Glauber dynamics of the three-state Potts model on the Lieb lattice

Every site of the Lieb lattice (each corner site has 4 neighbours; each edge site has 2 neighbours) has a colour a, b or c. A configuration's weight has a factor 4 per bond with equal colours. At rate 1 each site is redrawn given the rest. Bound the generator's least nonzero decay rate Δ, for all large periodic systems whose sides are multiples of 6 cells.

All bounds and ranges are rounded outwards (lower limits down, upper ones up).

Dobrushin's bound. A one-site difference between two coupled copies heals at rate 1. It spreads to a neighbour no faster than its influence, the total variation by which it changes that neighbour's law. So Δ ≥ 1 − Σ influence. Throughout, outside neighbours are treated as independent, even if shared or adjacent, which only adds cases. A site's law, as one neighbour (the partner) changes, with one row for each value of its odds, up to symmetry:
other neighbours | odds a:b:c without the partner | odds if the partner is a, b, c | influence
corner site:
abc | 1:1:1 | 4:1:1, 1:4:1, 1:1:4 | 1/2
aab | 16:4:1 | 64:4:1, 16:16:1, 4:1:1 | 112/253
aaa | 64:1:1 | 256:1:1, 64:4:1, 64:1:4 | 64/989
edge site:
a | 4:1:1 | 16:1:1, 4:4:1, 4:1:4 | 4/9
Here weighting corner and edge sites 4:3 multiplies each term by the neighbour's weight over the site's, and 1 − max(3·4/9, (8/3)·1/2) is −1/3, so it fails.

Pairs. Minus the generator is a sum H of projectors hₓ = 1 − (conditional average over site x), which commute unless adjacent, so H² ≥ H + Σ{h,h′} over bonds. Also {h,h′} ≥ −c(th + h′/t) for any t > 0, with c the two sites' maximal correlation given the rest. The largest distinct values:
their odds without each other | joint weights | c²
64:1:1, 4:1:1 | [[1024,64,64], [4,4,1], [4,1,4]] | 0.0288
64:1:1, 1:4:1 | [[256,256,64], [1,16,1], [1,4,4]] | 0.0244
16:4:1, 4:1:1 | [[256,16,16], [16,16,4], [4,1,4]] | 0.180
16:4:1, 1:4:1 | [[64,64,16], [4,64,4], [1,4,4]] | 0.183
16:4:1, 1:1:4 | [[64,16,64], [4,16,16], [1,1,16]] | 0.144
1:1:1, 4:1:1 | [[16,1,1], [4,4,1], [4,1,4]] | 2/9
So c ≤ 0.4715. Then weighting corner and edge sites 7:5 multiplies each term by the neighbour's weight over the site's, and 1 − max((20/7)·0.4715, (14/5)·0.4715) is about −0.35, so it fails.

Clusters. A semidefinite program shares the products in H² among the bonds and the connected sets of k sites, so that each set's Σb{h,h′} + Σah is ≥ 0 for every boundary. Then Δ ≥ 1 − Σa, summed over the sets that contain a site.
k | shapes | boundary cases | Δ ≥ (each a constant) | Δ ≥ (each a depends on the neighbours) | unknowns in the latter | seconds
2 | 1 | 30 | fails (≈ −0.33) | fails (≈ −0.20) | 39 | 0.05
3 | 2 | 121 | fails (≈ −0.21) | fails (≈ −0.12) | 124 | 1

Upper bound. Δ ≤ ⟨H²⟩/⟨H⟩ for any test function. Take Σεₓuₓ, with u = 1, 0, 0 on a, b, c and ε of one sign, of size 2:1 on corner and edge sites. With dₓ = hₓuₓ, the ratio is 1 + 2Σ_bonds Re(ε*ε′)⟨dd′⟩/Σ_sites |ε|²⟨d²⟩. Each average lies between its extremes over all boundary conditions of a surrounding patch:
patch | ⟨d²⟩ corner | ⟨d²⟩ edge | ⟨dd′⟩ | Δ ≤
6 sites (0.03 s) | 0.03 to 0.115 | 0.067 to 0.215 | −0.0509 to −0.0117 | 0.790
10 sites (0.06 s) | 0.033 to 0.113 | 0.078 to 0.186 | −0.0478 to −0.0134 | 0.740
12 sites (0.2 s) | 0.036 to 0.111 | 0.079 to 0.185 | −0.0473 to −0.0139 | 0.727
Per cell, the last is 1 + (−16·0.0139)/(4·0.111 + 2·0.185). So Δ ≤ 0.727, and none of these lower bounds is positive.